Three lower bounds compared for a linear rotor in an axial field

(a) A linear rotor has H = L² + V with V = (1/4) cos θ − (1/4) cos²θ, in units of its rotational constant. E₀ is its lowest energy. Bound E₀ by a solvable potential, by a factorization and by Temple's inequality.
(b) As in (a), with V = (1/4) cos θ − (1/2) cos²θ.
(c) As in (a), with V = (1/4) cos θ − cos²θ.

Bounds are rounded outwards (lower ones down, upper ones up), and energy variances are rounded up. Gaps, percentages and ratios of misses come from the rounded numbers as printed.

(a) The ground state has no node, so work among functions of θ alone. Here ∇²ψ = ψ″ + ψ′ cot θ, with weight sin θ. With c = cos θ ∈ [−1, 1], V = c/4 − c²/4.

Without V, level n is n(n + 1). Since
  V + 1/2 = −c²/4 + c/4 + 1/2 = (c + 1)(1/2 − c/4) ≥ 0
min–max gives E₀ ≥ −1/2.

For real W(θ), integrating ‖ψ′ + Wψ‖² by parts gives H = A†A + U, with A = d/dθ + W and U = V + div W − W², where div W = W′ + W cot θ. As A†A ≥ 0, E₀ ≥ inf U, and a number lies under U if the difference can be written with no negative term. With W = (bc + a) sin θ, U = b²c⁴ + 2abc³ + (a² − b² + 3b − 1/4)c² + (−2ab + 2a + 1/4)c − a² − b, and inf U is largest near a = −0.129 and b = 0.0795. For W = (2c/25 − 13/100) sin θ,
  div W = 6c²/25 − 13c/50 − 2/25 and W² = −4c⁴/625 + 13c³/625 − 21c²/2000 − 13c/625 + 169/10000
  U = 4c⁴/625 − 13c³/625 + c²/2000 + 27c/2500 − 969/10000
  U + 1/10 = (1 − c)[(c + 3/8)²(12/625 − 4c/625) + (1/2500)(c + 1)] ≥ 0
so E₀ ≥ −1/10 = −0.1.

Let E₁ be the next level in this sector. Without V, level n is n(n + 1). Since
  V + 1/2 = −c²/4 + c/4 + 1/2 = (c + 1)(1/2 − c/4) ≥ 0
min–max gives E₁ ≥ 2 − 1/2 = 3/2. If E₁ ≥ ρ, then (H − E₀)(H − ρ) ≥ 0, so a state of mean energy η < ρ and variance σ² gives Temple's bounds η − σ²/(ρ − η) ≤ E₀ ≤ η.

For ψ = 1 − c/6, Hψ = c³/24 − 7c²/24 − c/12. Averaging over the normalized measure, ⟨cⁿ⁺²⟩/⟨cⁿ⟩ = (n + 1)/(n + 3) and odd moments vanish, so ⟨c²⟩ = 1/3, ⟨c⁴⟩ = 1/5 and ⟨c⁶⟩ = 1/7. Then
  ‖ψ‖² = ⟨c²/36 − c/3 + 1⟩ = 1/108 + 1 = 109/108
  (ψ, Hψ) = ⟨−c⁴/144 + 13c³/144 − 5c²/18 − c/12⟩ = −1/720 − 5/54 = −203/2160
  ‖Hψ‖² = ⟨c⁶/576 − 7c⁵/288 + 5c⁴/64 + 7c³/144 + c²/144⟩ = 1/4032 + 1/64 + 1/432 = 55/3024
so η = (−203/2160)/(109/108) = −203/2180 and σ² = (55/3024)/(109/108) − (203/2180)² < 0.00935. Thus E₀ ≥ −203/2180 − 0.00935/(3/2 + 203/2180) > −0.0990.

So −0.0990 ≤ E₀ ≤ −0.0931, a gap of 1.5% of the zero-point energy (0.405). Numerically (uncertified) E₀ ≈ −0.09524. On the same scale the lower bounds −0.5000, −0.1000 and −0.0990 miss it by 100%, 1.2% and 0.93%, and the upper by 0.53%. Here Temple's inequality comes 0.00476/0.00376 ≈ 1.3 times closer than the factorization.

(b) With c = cos θ ∈ [−1, 1], V = c/4 − c²/2.

Without V, level n is n(n + 1). Since
  V + 3/4 = −c²/2 + c/4 + 3/4 = (c + 1)(3/4 − c/2) ≥ 0
min–max gives E₀ ≥ −3/4.

With W = (bc + a) sin θ, U = b²c⁴ + 2abc³ + (a² − b² + 3b − 1/2)c² + (−2ab + 2a + 1/4)c − a² − b, and inf U is largest near a = −0.136 and b = 0.165. For W = (13c/80 − 21/160) sin θ,
  div W = 39c²/80 − 21c/80 − 13/80 and W² = −169c⁴/6400 + 273c³/6400 + 47c²/5120 − 273c/6400 + 441/25600
  U = 169c⁴/6400 − 273c³/6400 − 111c²/5120 + 193c/6400 − 4601/25600
  U + 39/200 = (169/6400)(c² − 21c/26 − 7/10)² + (c + 1)(143/64000 − 31c/16000) + 1/10000 ≥ 0
so E₀ ≥ −39/200 = −0.195.

Without V, level n is n(n + 1). Since
  V + 3/4 = −c²/2 + c/4 + 3/4 = (c + 1)(3/4 − c/2) ≥ 0
min–max gives E₁ ≥ 2 − 3/4 = 5/4.

For ψ = 1, Hψ = c/4 − c²/2. Averaging over the normalized measure, ⟨cⁿ⁺²⟩/⟨cⁿ⟩ = (n + 1)/(n + 3) and odd moments vanish, so ⟨c²⟩ = 1/3 and ⟨c⁴⟩ = 1/5. Then
  (ψ, Hψ) = ⟨−c²/2 + c/4⟩ = −1/6
  ‖Hψ‖² = ⟨c⁴/4 − c³/4 + c²/16⟩ = 1/20 + 1/48 = 17/240
so η = −1/6 and σ² = 17/240 − (1/6)² = 31/720. Thus E₀ ≥ −1/6 − (31/720)/(5/4 + 1/6) = −67/340 > −0.1971.

So −0.1950 ≤ E₀ ≤ −0.1666, a gap of 5.0% of the zero-point energy (0.568). Numerically (uncertified) E₀ ≈ −0.18203. On the same scale the lower bounds −0.7500, −0.1950 and −0.1971 miss it by 100%, 2.3% and 2.7%, and the upper by 2.7%. Here the factorization comes 0.01507/0.01297 ≈ 1.2 times closer than Temple's inequality.

(c) With c = cos θ ∈ [−1, 1], V = c/4 − c².

Without V, level n is n(n + 1). Since
  V + 5/4 = −c² + c/4 + 5/4 = (c + 1)(5/4 − c) ≥ 0
min–max gives E₀ ≥ −5/4.

With W = (bc + a) sin θ, U = b²c⁴ + 2abc³ + (a² − b² + 3b − 1)c² + (−2ab + 2a + 1/4)c − a² − b, and inf U is largest near a = −0.151 and b = 0.335. For W = (c/3 − 3/20) sin θ,
  div W = c² − 3c/10 − 1/3 and W² = −c⁴/9 + c³/10 + 319c²/3600 − c/10 + 9/400
  U = c⁴/9 − c³/10 − 319c²/3600 + c/20 − 427/1200
  U + 77/200 = c⁴/9 − c³/10 − 319c²/3600 + c/20 + 7/240 = (1/9)(c² − 9c/20 − 1/2)² + 1/720 ≥ 0
so E₀ ≥ −77/200 = −0.385.

Without V, level n is n(n + 1). Since
  V + 5/4 = −c² + c/4 + 5/4 = (c + 1)(5/4 − c) ≥ 0
min–max gives E₁ ≥ 2 − 5/4 = 3/4.

For ψ = 1, Hψ = c/4 − c². Averaging over the normalized measure, ⟨cⁿ⁺²⟩/⟨cⁿ⟩ = (n + 1)/(n + 3) and odd moments vanish, so ⟨c²⟩ = 1/3 and ⟨c⁴⟩ = 1/5. Then
  (ψ, Hψ) = ⟨−c² + c/4⟩ = −1/3
  ‖Hψ‖² = ⟨c⁴ − c³/2 + c²/16⟩ = 1/5 + 1/48 = 53/240
so η = −1/3 and σ² = 53/240 − (1/3)² = 79/720. Thus E₀ ≥ −1/3 − (79/720)/(3/4 + 1/3) = −113/260 > −0.435.

So −0.385 ≤ E₀ ≤ −0.333, a gap of 5.9% of the zero-point energy (0.888). Numerically (uncertified) E₀ ≈ −0.3616. On the same scale the lower bounds −1.250, −0.385 and −0.435 miss it by 100%, 2.6% and 8.3%, and the upper by 3.2%. Here the factorization comes 0.0734/0.0234 ≈ 3.1 times closer than Temple's inequality.